A decomino in the magnetic field B = 2.5

· ■ ■ · ·
■ ■ ■ ■ ■
· ■ ■ ■ ·

These unit squares have the origin at the picture's lower left corner. Bound the lowest eigenvalue λ₁ of the continuum (−i∇ − A)², with curl A = B and hard walls.

Bounds, including that on |A|, are rounded outwards (lower ones down, upper ones up). Percentages come from the printed bounds.

The flux is 2.5×10/2π = 3.98 quanta. Take A = B(−0.6y + 0.9, 0.4x − 1).

hull corner | A/B | squared
(0, 1) | (0.3, −1) | 1.09
(1, 0) | (0.9, −0.6) | 1.17
(4, 0) | (0.9, 0.6) | 1.17
(5, 1) | (0.3, 1) | 1.09
(5, 2) | (−0.3, 1) | 1.09
(3, 3) | (−0.9, 0.2) | 0.85
(1, 3) | (−0.9, −0.6) | 1.17
(0, 2) | (−0.3, −1) | 1.09

So |A| ≤ 1.09B, and by the triangle inequality no √λₙ moves faster than 1.09 per unit of B. If the bound so carried for level n exceeds Ritz value n − 1, Lehmann–Goerisch restores tight lower bounds below n. Each step thus spends at least one level. At B = 0, where Lehmann–Goerisch starts the chain from Liu's bound on a higher level, 2.5646 ≤ λ₁ ≤ 2.5649. Each row carries one bound to the next field, checks it against the Ritz value below it, and encloses λ₁ there.

at the old B | new B | carried bound | Ritz | λ₁
λ₃₁ ≥ 48.96 | 0.04 | (√48.96 − 0.0436)² ≥ 48.35 | λ₃₀ ≤ 46.61 | 2.564 to 2.566
λ₂₈ ≥ 44.87 | 0.06 | (√44.87 − 0.0218)² ≥ 44.57 | λ₂₇ ≤ 43.43 | 2.564 to 2.566
λ₂₇ ≥ 43.00 | 0.08 | (√43.00 − 0.0218)² ≥ 42.71 | λ₂₆ ≤ 41.79 | 2.565 to 2.566
λ₂₃ ≥ 39.62 | 0.22 | (√39.62 − 0.1526)² ≥ 37.72 | λ₂₂ ≤ 36.84 | 2.570 to 2.571
λ₂₂ ≥ 36.56 | 0.28 | (√36.56 − 0.0654)² ≥ 35.77 | λ₂₁ ≤ 35.11 | 2.574 to 2.575
λ₂₁ ≥ 34.83 | 0.38 | (√34.83 − 0.109)² ≥ 33.55 | λ₂₀ ≤ 33.10 | 2.582 to 2.583
λ₂₀ ≥ 32.84 | 0.4 | (√32.84 − 0.0218)² ≥ 32.59 | λ₁₉ ≤ 32.15 | 2.584 to 2.585
λ₁₉ ≥ 31.85 | 0.5 | (√31.85 − 0.109)² ≥ 30.63 | λ₁₈ ≤ 30.02 | 2.595 to 2.596
λ₁₈ ≥ 29.79 | 0.56 | (√29.79 − 0.0654)² ≥ 29.08 | λ₁₇ ≤ 28.90 | 2.602 to 2.604
λ₁₇ ≥ 28.61 | 0.64 | (√28.61 − 0.0872)² ≥ 27.68 | λ₁₆ ≤ 27.27 | 2.614 to 2.615
λ₁₆ ≥ 27.11 | 0.7 | (√27.11 − 0.0654)² ≥ 26.43 | λ₁₅ ≤ 26.06 | 2.624 to 2.625
λ₁₅ ≥ 25.89 | 0.86 | (√25.89 − 0.1744)² ≥ 24.14 | λ₁₄ ≤ 23.91 | 2.654 to 2.656
λ₁₄ ≥ 23.72 | 0.88 | (√23.72 − 0.0218)² ≥ 23.50 | λ₁₃ ≤ 23.17 | 2.659 to 2.660
λ₁₃ ≥ 23.02 | 1.06 | (√23.02 − 0.1962)² ≥ 21.17 | λ₁₂ ≤ 20.88 | 2.701 to 2.702
λ₁₂ ≥ 20.83 | 1.12 | (√20.83 − 0.0654)² ≥ 20.23 | λ₁₁ ≤ 19.94 | 2.717 to 2.718
λ₁₁ ≥ 19.86 | 1.3 | (√19.86 − 0.1962)² ≥ 18.14 | λ₁₀ ≤ 18.07 | 2.769 to 2.770
λ₁₀ ≥ 17.99 | 1.58 | (√17.99 − 0.3052)² ≥ 15.49 | λ₉ ≤ 15.42 | 2.865 to 2.866
λ₈ ≥ 14.98 | 1.62 | (√14.98 − 0.0436)² ≥ 14.64 | λ₇ ≤ 14.44 | 2.880 to 2.881
λ₇ ≥ 14.37 | 1.9 | (√14.37 − 0.3052)² ≥ 12.14 | λ₆ ≤ 11.97 | 2.996 to 2.997
λ₆ ≥ 11.91 | 2.08 | (√11.91 − 0.1962)² ≥ 10.59 | λ₅ ≤ 10.47 | 3.079 to 3.080
λ₅ ≥ 10.38 | 2.18 | (√10.38 − 0.109)² ≥ 9.689 | λ₄ ≤ 9.481 | 3.128 to 3.129
λ₄ ≥ 9.435 | 2.5 | (√9.435 − 0.3488)² ≥ 7.413 | λ₃ ≤ 6.958 | 3.29811 to 3.29854

After 22 steps with 1621 quintic functions (21 s), 3.29811 ≤ λ₁ ≤ 3.29854, a width of 0.059% of the magnetic shift, which is about 3.29854 − 2.5646 = 0.73394. Also 4.854 ≤ λ₂ ≤ 4.857 and 6.947 ≤ λ₃ ≤ 6.958. The Landau bound λ₁ ≥ B reaches 76% of λ₁, and the diamagnetic bound, which is the field-free 2.5646, reaches 78%. Uncertified, the field-free state has the position covariance C ≈ [0.311, −0.062; −0.062, 0.258], so its shift B² det C/tr C ≈ 0.839 in the best linear gauge is 1.14 times the true one.